One qubit and three modes with longitudinal and anisotropic coupling

With Pauli matrices X, Y, Z and untruncated oscillators a, b and c, in units of a's quantum,
H = 1.5Z + a†a + 1.5b†b + 0.5c†c + Z(a + a†) + 0.4Z(b + b†) + [(0.4X + 0.2iY)c† + h.c.].
Bound the ground energy E from below, by sums of squares and by constraints on the ground state's moments.

Bounds are rounded outwards (lower ones down, upper ones up). Gaps and percentages come from the printed numbers, unless stated otherwise.

H is real and commutes with Z(−1)^(c†c). A Ritz state with up to 12 quanta gives E ≤ −2.65615153, which is S ≈ 1.16 below the uncoupled level at −1.500. Dropping the squares A†A with A = Z + a, 1.5A†A with A = (4/15)Z + b and 0.5A†A with A = 0.8X + 0.4iY + c leaves −113/75 + 1.82Z, so E ≥ −3.3267, a gap of 0.58 S.

Any other squares A†A may be dropped too, if what remains acts on the qubit alone. Letting A combine a, a†, b, b†, c, c† and qubit operators of the same symmetry gives −2.7151, closing 91% of that gap. Further terms in A, the best pair first, with the runners-up in brackets:
iYc and iYc†: −2.6808, 96% closed (in their place, the pair with iYa would reach about −2.6825 and that with Xc −2.6844).
Za and Za†: −2.6588, 99.6% closed (in their place, the pair with Xc would reach about −2.6731 and that with Xa −2.6758).

Pruned and rounded, such a certificate is H = R + Σ Qᵢⱼvᵢ†vⱼ, with Q positive semidefinite and given by its lower triangle:
v = (1, Z, a, a†, b, iYc, iYc†),
Q = [0.76; 0.75, 1.88; −0.03, 0.95, 0.98; 0.03, 0.05, 0, 0.02; 0, 0.4, 0, 0, 1.5; −0.01, 0.13, 0.01, 0.07, 0, 0.44; 0.19, 0.27, 0.07, 0.01, 0, 0, 0.06].
Expanding reproduces H's terms with oscillators, here up to adjoints:
Za: 0.95 + 0.05 = 1
Zb: 0.4
Xc: 0.13 + 0.27 = 0.4
iYc: −0.01 − 0.19 = −0.2
a†a: 0.98 + 0.02 = 1
b†b: 1.5
c†c: 0.44 + 0.06 = 0.5
a: −0.03 + 0.03 = 0
iYac: −0.07 + 0.07 = 0
iYc†a: −0.01 + 0.01 = 0
What remains is R = −2.72, so E ≥ −2.72. This short version closes 90% of the first gap.

Allowing every A that is linear in the oscillators is the same as minimizing ⟨H⟩ over moments of degree 2 with all ⟨A†A⟩ ≥ 0, and gives −2.656206. An eigenstate also has ⟨[H, O]⟩ = 0, which that optimum violates. Of the most violated cases, these four gain most, with shares from unrounded bounds:
[H, Za] = −1 − Za + 0.4(Xac − Xc†a) − 0.8i(Yac + Yc†a) has the mean 7.7e-4. Imposed alone, it closes under 1% of what is left.
[H, iYc] = 0.2 − 0.4Z + 3Xc − 0.5iYc + 2(Xac + Xa†c) + 0.8(Xbc + Xb†c − Zc² − Zc†c) has the mean 0.0012. Imposed alone, it closes under 1% of what is left.
[H, Zb] = −0.4 − 1.5Zb + 0.4(Xbc − Xc†b) − 0.8i(Ybc + Yc†b) has the mean 4.3e-4. Imposed alone, it closes under 1% of what is left.
[H, Xc] = −0.4 + 0.2Z − 0.5Xc + 3iYc + 2i(Yac + Ya†c) + 0.8i(Ybc + Yb†c) − 0.4(Zc² − Zc†c) has the mean −7.4e-4. Imposed alone, it closes under 1% of what is left.
A ground state has ⟨O†[H, O]⟩ ≥ 0 as well, since O cannot lower its energy. The cases that limit the fourth moments are
O = a²: ⟨2Za†²a + 2a†²a²⟩ ≤ 0.
O = ab: ⟨0.4Za†b†a + Za†b†b + 2.5a†b†ab⟩ ≤ 0.
O = ac: ⟨0.4Xa†c†a + 0.2iYa†c†a + Za†c†c + 1.5a†c†ac⟩ ≤ 0.
O = b²: ⟨0.8Zb†²b + 3b†²b²⟩ ≤ 0.
O = bc: ⟨0.4(Xb†c†b + Zb†c†c) + 0.2iYb†c†b + 2b†c†bc⟩ ≤ 0.
O = c²: ⟨0.8Xc†²c + 0.4iYc†²c + c†²c²⟩ ≤ 0.

In the table O runs over the products whose commutator fits the degree, and ⟨Oᵢ†[H, Oⱼ]⟩ is a positive matrix.
constraints | moments | lower bound | gap/S | time
degree 2: squares | 31 | −2.656206 | 4.7e-5 | 10 ms
and [H, O] | 31 | −2.656199 | 4.1e-5 | 10 ms
and O†[H, O] | 31 | −2.656199 | 4.1e-5 | 30 ms
degree 4: squares alone | 219 | −2.656206 | 4.7e-5 | 0.1 s
and O†[H, O] for O = a², ab, ac, b², bc, c² | 219 | −2.6561576 | 5.2e-6 | 0.1 s
and [H, O] | 219 | −2.6561555 | 3.4e-6 | 0.2 s
and O†[H, O] | 219 | −2.65615162* | 7.8e-8 | 0.3 s
*Proved, but the solver was too inaccurate to tell whether these constraints give more.
Squares of degree 4 alone gain nothing, as their quartic terms cannot cancel. The solver's residuals are bounded with the ground state's ‖aᵏψ‖ ≤ 1, ‖bᵏψ‖ ≤ (4/15)ᵏ and ‖cᵏψ‖ ≤ 1.2ᵏ, which follow from taking those powers for O. Maximizing ⟨H⟩ under the last row's constraints gives E ≤ −2.6561512 with no trial state.

With ⟨H⟩ held below the Ritz bound, the sixth row encloses these moments of the equal mixture of ground states:
moment | first row's optimum (uncertified) | proved
⟨Z⟩ | −0.985 | [−0.9853, −0.9852]
⟨Za⟩ | −0.975 | [−0.9747, −0.9746]
⟨Zb⟩ | −0.260 | [−0.2604, −0.2603]
⟨Xc⟩ | −0.085 | [−0.0854, −0.0853]
⟨iYc⟩ | 0.079 | [0.0791, 0.0792]
⟨a²⟩ | 0.975 | [0.9746, 0.9747]
⟨a†a⟩ | 0.971 | [0.9712, 0.9713]
⟨b†b⟩ | 0.069 | [0.0691, 0.0692]
⟨c†c⟩ | 0.009 | [0.0087, 0.0088]